Two-sided Dirac bounds for a quark with scalar confinement

In the continuum in three dimensions (ħ = c = 1, unit mass), the radial Dirac equations are G′ + κG/r = (1 + S + E − V)F and F′ − κF/r = (1 + S − E + V)G, with V = −0.7/r and S = 2√r. The less singular solution is taken at r = 0. Bound the lowest level above −1 for κ = −1, κ = −2 and κ = 1. Errors are relative to E.

Bounds are rounded outwards (lower ones down, upper ones up). Errors come from the printed numbers.

Eliminating F shows that Q = ∫[(G′ + κG/r)²/(1 + S + E − V) + (1 + S − E + V)G²] dr vanishes on an eigenfunction. Its denominator is positive for E > −1, as V ≤ S. Completing the square with any guess y(r) for −F/G gives Q ≥ ∫(1 + y²)(L − E)G² dr, where L = V + ((1 + S)(1 − y²) + y′ − 2κy/r)/(1 + y²). So E ≥ inf L. Since Q falls as E rises, any G with Q < 0 at a trial energy puts a level below it (Talman's minimax). Averages are taken in G². From a simple start, and with coefficients from convex optimization, each step adds the term that does best and can be rounded and proved in interval arithmetic, with near ties going to the shorter formula. A few of the others, picked by rank, are compared with it, using unrounded and uncertified optima. The tables give L at a few radii, the lower bound's error, and the time to round and prove it. Errors are measured from the middle of a validated node count's interval.

Take κ = −1.
1. With y = 0.5, L = V + (0.75(1 + S) + 1/r)/1.25 ≥ 1.59, tightest at r ≈ 0.30.
2. Adding r/(1 + r) removes 98% of the error. That gain would be 96% as large with r e^(−0.5r) and 52% with r e^(−5r). With y = 0.416 + 0.3144r/(1 + r), y′ + 2y/r = 0.832/r + 0.3144(3 + 2r)/(1 + r)² and L ≥ 1.732, tightest at r ≈ 0.14 and 0.63.
3. Adding r/(1 + r²) removes 50% of the error. That gain would be 71% as large with e^(−20r) and 11% with 1/(0.2 + r). With y = 0.416 + 0.35r/(1 + r) − 0.0286r/(1 + r²), y′ + 2y/r = 0.832/r + 0.35(3 + 2r)/(1 + r)² − 0.0286(3 + r²)/(1 + r²)² and L ≥ 1.7336, tightest at r ≈ 0.22 and 0.98.
4. Adding r/(0.05 + r) removes 80% of the error. That gain would be 92% as large with r/(0.04 + r²) and 50% with e^(−0.5r). With y = 0.4084 + 0.35r/(1 + r) − 0.03015r/(1 + r²) + 0.0085r/(0.05 + r), y′ + 2y/r = 0.8168/r + 0.35(3 + 2r)/(1 + r)² − 0.03015(3 + r²)/(1 + r²)² + 0.17(3 + 40r)/(1 + 20r)² and L ≥ 1.7349, tightest at r ≈ 0.14, 0.47 and 1.0.
A node count gives 1.735221 < E < 1.735222.
step | L(0.06) | L(0.22) | L(0.45) | L(0.79) | L(1) | error | time
1 | 2.56 | 1.62 | 1.63 | 1.79 | 1.90 | 8.4% | 20 ms
2 | 1.7566 | 1.7334 | 1.7331 | 1.7332 | 1.7382 | 0.19% | 90 ms
3 | 1.7647 | 1.7336 | 1.7337 | 1.7338 | 1.7337 | 0.093% | 0.2 s
4 | 1.74035 | 1.73515 | 1.73491 | 1.73506 | 1.73492 | 0.019% | 0.4 s
G = r e^(−3r) has ⟨V + S⟩ ≈ −0.74325 and ⟨3²/(2.757 + S − V)⟩ ≈ 1.49985, whose sum is below 0.757, so E ≤ 1.757 (1.3%). G = r^0.83 e^(−2.65r) has ⟨V + S⟩ ≈ −0.882743 and ⟨(0.17/r + 2.65)²/(2.743 + S − V)⟩ ≈ 1.625622, whose sum is below 0.743, so E ≤ 1.743 (0.45%). The Schrödinger equation gives about 2.952, rest mass included, which these bounds exclude even without the node count.

Take κ = −2.
1. With y = 0.37, L = V + (0.8631(1 + S) + 1.48/r)/1.1369 ≥ 2.86, tightest at r ≈ 0.86.
2. Adding 1/(2 + r) removes 98% of the error. That gain would be 96% as large with r/√(4 + r²). With y = 0.702 − 0.9954/(2 + r), y′ + 4y/r = 2.808/r − 0.9954(8 + 3r)/(r(2 + r)²) and L ≥ 2.9757, tightest at r ≈ 0.65 and 1.5.
3. Adding e^(−5r) removes 85% of the error. That gain would be 95% as large with r e^(−2r). With y = 0.701 − 0.99392/(2 + r) − 0.0213e^(−5r), y′ + 4y/r = 2.804/r − 0.99392(8 + 3r)/(r(2 + r)²) + 0.0213(5 − 4/r)e^(−5r) and L ≥ 2.97721, tightest at r ≈ 0.60 and 1.4.
A node count gives 2.977475 < E < 2.977476.
step | L(0.3) | L(0.6) | L(0.95) | L(1.4) | L(2) | error | time
1 | 3.60 | 2.94 | 2.87 | 2.99 | 3.21 | 3.9% | 10 ms
2 | 3.0013 | 2.9759 | 2.9764 | 2.9759 | 2.9775 | 0.060% | 0.1 s
3 | 2.97852 | 2.97721 | 2.97744 | 2.97722 | 2.97978 | 0.0089% | 0.3 s
G = r² e^(−2.5r) has ⟨V + S⟩ ≈ 1.07570 and ⟨2.5²/(3.994 + S − V)⟩ ≈ 0.91760, whose sum is below 1.994, so E ≤ 2.994 (0.55%). G = r² e^(−2.88√(r² + 0.25)) has ⟨V + S⟩ ≈ 1.078634 and ⟨(2.88r/√(0.25 + r²))²/(3.9815 + S − V)⟩ ≈ 0.902763, whose sum is below 1.9815, so E ≤ 2.9815 (0.14%).

Take κ = 1.
1. With y = −0.5, L = V + (0.75(1 + S) + 1/r)/1.25 ≥ 1.59, tightest at r ≈ 0.30.
2. Adding e^(−2r) removes 91% of the error. That gain would be 98% as large with r/√(0.25 + r²). With y = 0.23 − 1.7e^(−2r), y′ − 2y/r = −0.46/r + 3.4(1 + r)e^(−2r)/r and L ≥ 2.75, tightest at r ≈ 0.32 and 1.1.
3. Adding r/(0.2 + r) removes 80% of the error. That gain would be 88% as large with r/√(0.04 + r²). With y = −1.8 − 0.64e^(−2r) + 2.225r/(0.2 + r), y′ − 2y/r = 3.6/r + 1.28(1 + r)e^(−2r)/r − 11.125(1 + 10r)/(1 + 5r)² and L ≥ 2.84, tightest at r ≈ 0.34 and 0.97.
A node count gives 2.8628 < E < 2.8629.
step | L(0.1) | L(0.37) | L(0.74) | L(1.2) | L(2) | error | time
1 | 1.98 | 1.60 | 1.77 | 2.00 | 2.35 | 44% | 10 ms
2 | 3.83 | 2.77 | 2.81 | 2.75 | 3.06 | 3.9% | 60 ms
3 | 3.042 | 2.841 | 2.849 | 2.853 | 3.061 | 0.80% | 0.2 s
G = r² e^(−2.9r) has ⟨V + S⟩ ≈ 0.79618 and ⟨(3/r − 2.9)²/(3.89 + S − V)⟩ ≈ 1.09372, whose sum is below 1.89, so E ≤ 2.89 (0.95%). G = r^1.6 e^(−2.44r) has ⟨V + S⟩ ≈ 0.73365 and ⟨(2.6/r − 2.44)²/(3.882 + S − V)⟩ ≈ 1.14767, whose sum is below 1.882, so E ≤ 2.882 (0.67%).

Without the node counts, the best bounds above put E(−2) − E(−1) between 1.234 and 1.247, and E(1) − E(−2) between −0.142 and −0.095, which fixes the sign of this spin–orbit splitting.